Building a superpotential for the arctan-regularized Coulomb potential, one function at a time

In the continuum in three dimensions, H = −½∇² + V(r) in atomic units, with V(r) = −arctan(r)/r. Bound the lowest level E with ℓ = 0 and with ℓ = 1 by factorizing H. Errors are relative to the binding energy.

Bounds are rounded outwards (lower ones down, upper ones up). Errors come from the printed numbers, unless stated otherwise.

For ℓ = 0 and any φ(r), let A = d/dr − 1/r + φ. On reduced radial functions H = ½A†A + L, where L = V + ½(φ′ + 2φ/r − φ²), so E ≥ inf L (Barta), as A†A ≥ 0. If the solution of Au = 0 has a finite norm and energy, it gives the upper bound ⟨L⟩. Maximizing inf L is a convex problem. Of 27 candidate terms, each step adds the one that does best and can be rounded and proved in interval arithmetic, with near ties going to the shorter formula. A few of the others, picked by rank, are compared with it, using unrounded and uncertified optima. The tables give each step's bounds, L at a few radii, and the time to round and prove the lower bound. Errors are measured from the middle of the node count's interval.

1. Alone, r/√(4 + r²) leaves an error of 7.4%. Using r e^(−0.2r) instead would make it 1.5 times as large, and using r/(4 + r²) instead would make it 2.3 times as large. With φ = 0.807r/√(4 + r²), L = −arctan(r)/r + 1.2105/√(4 + r²) − 0.3256245r²/(4 + r²) − 0.4035r²/(4 + r²)^(3/2) ≥ −0.396, tightest at r ≈ 0 and 4.8. Here u = r exp(−0.807√(4 + r²)).
2. Adding r e^(−2r) removes 89% of the error. That gain would be 99% as large with r/√(0.25 + r²), 95% with 1/(10 + r) and 58% with r e^(−0.25r²). With φ = 0.743r/√(4 + r²) + 0.2r e^(−2r), L = −arctan(r)/r + 1.1145/√(4 + r²) − 0.2760245r²/(4 + r²) − 0.3715r²/(4 + r²)^(3/2) + 0.3e^(−2r) − 0.2r e^(−2r) − 0.1486r²e^(−2r)/√(4 + r²) − 0.02r²e^(−4r) ≥ −0.3715, tightest at r ≈ 1.0 and 3.2. Here u = r exp(−0.743√(4 + r²) + 0.05e^(−2r) + 0.1r e^(−2r)).
3. Adding r e^(−4r²) removes 31% of the error. That gain would be 31% as large with r/(0.25 + r²), under 1% with 1/√r and under 1% with a constant. With φ = 0.74r/√(4 + r²) + 0.17r e^(−2r) − 0.059r e^(−4r²), φ′ = 2.96/(4 + r²)^(3/2) + 0.17(1 − 2r)e^(−2r) + 0.059(8r² − 1)e^(−4r²) and L ≥ −0.3706, tightest at r ≈ 0.35, 1.1 and 3.1.

A validated node count gives −0.3685861 < E < −0.3685860.
step | lower | error | upper | error | L(0.4) | L(1.3) | L(2.3) | L(3.8) | L(7) | time
1 | −0.396 | 7.4% | −0.36777 | 0.22% | −0.378 | −0.343 | −0.368 | −0.392 | −0.390 | 20 ms
2 | −0.3715 | 0.79% | −0.368557 | 0.0079% | −0.3295 | −0.3700 | −0.3698 | −0.3705 | −0.3534 | 40 ms
3 | −0.3706 | 0.55% | −0.368558 | 0.0076% | −0.3701 | −0.3698 | −0.3691 | −0.3694 | −0.3518 | 70 ms

Refitting without one term multiplies the final unrounded error by 160 (r/√(4 + r²)), 7.3 (r e^(−2r)) and 1.4 (r e^(−4r²)). At step 2 the dual optimum (uncertified), the lowest-energy distribution that these terms can't rule out, puts probabilities 0.325 and 0.675 at r ≈ 1.02 and 3.14. Its ⟨r⟩ ≈ 2.45 and ⟨V⟩ ≈ −0.525 compare with the true 2.51 and −0.523.

For ℓ = 1, L = V + ½(φ′ + 4φ/r − φ²).

1. Alone, r/√(1 + r²) leaves an error of 5.5%. Using a constant instead would make it 1.4 times as large, and using 1/(20 + r) instead would make it 2.5 times as large. With φ = 0.53r/√(1 + r²), L = −arctan(r)/r + 1.325/√(1 + r²) − 0.14045r²/(1 + r²) − 0.265r²/(1 + r²)^(3/2) ≥ −0.203, tightest at r ≈ 3.8. Here u = r² exp(−0.53√(1 + r²)).
2. Adding r/√(25 + r²) removes 87% of the error. That gain would be 88% as large with r/(4 + r²). With φ = 0.38r/√(1 + r²) + 0.2147r/√(25 + r²), L = −arctan(r)/r + 0.95/√(1 + r²) + 0.53675/√(25 + r²) − 0.0722r²/(1 + r²) − 0.081586r²/√(25 + 26r² + r⁴) − 0.023048045r²/(25 + r²) − 0.19r²/(1 + r²)^(3/2) − 0.10735r²/(25 + r²)^(3/2) ≥ −0.1938, tightest at r ≈ 3.2 and 7.9. Here u = r² exp(−0.2147√(25 + r²) − 0.38√(1 + r²)).
3. Adding r/√(4 + r²) removes 81% of the error. That gain would be 98% as large with r/(1 + r²). With φ = 0.19r/√(1 + r²) + 0.15r/√(25 + r²) + 0.2441r/√(4 + r²), φ′ = 0.19/(1 + r²)^(3/2) + 3.75/(25 + r²)^(3/2) + 0.9764/(4 + r²)^(3/2) and L ≥ −0.19264, tightest at r ≈ 5.5.

A validated node count gives −0.19237188 < E < −0.19237187.
step | lower | error | upper | error | L(1) | L(2.8) | L(4.6) | L(6.9) | L(10) | time
1 | −0.203 | 5.5% | −0.19170 | 0.35% | −0.012 | −0.196 | −0.201 | −0.192 | −0.180 | 20 ms
2 | −0.1938 | 0.74% | −0.192317 | 0.029% | −0.1247 | −0.1935 | −0.1934 | −0.1937 | −0.1935 | 50 ms
3 | −0.19264 | 0.14% | −0.1923703 | 0.00082% | −0.18538 | −0.19253 | −0.19258 | −0.19244 | −0.19095 | 90 ms

At step 3 the dual optimum (uncertified), the lowest-energy distribution that these terms can't rule out, puts probabilities 0.232 and 0.768 at r ≈ 2.17 and 5.43. Its ⟨r⟩ ≈ 4.67 and ⟨V⟩ ≈ −0.318 compare with the true 4.83 and −0.318.

These factorizations alone put the excitation energy between 0.1759 and 0.1783.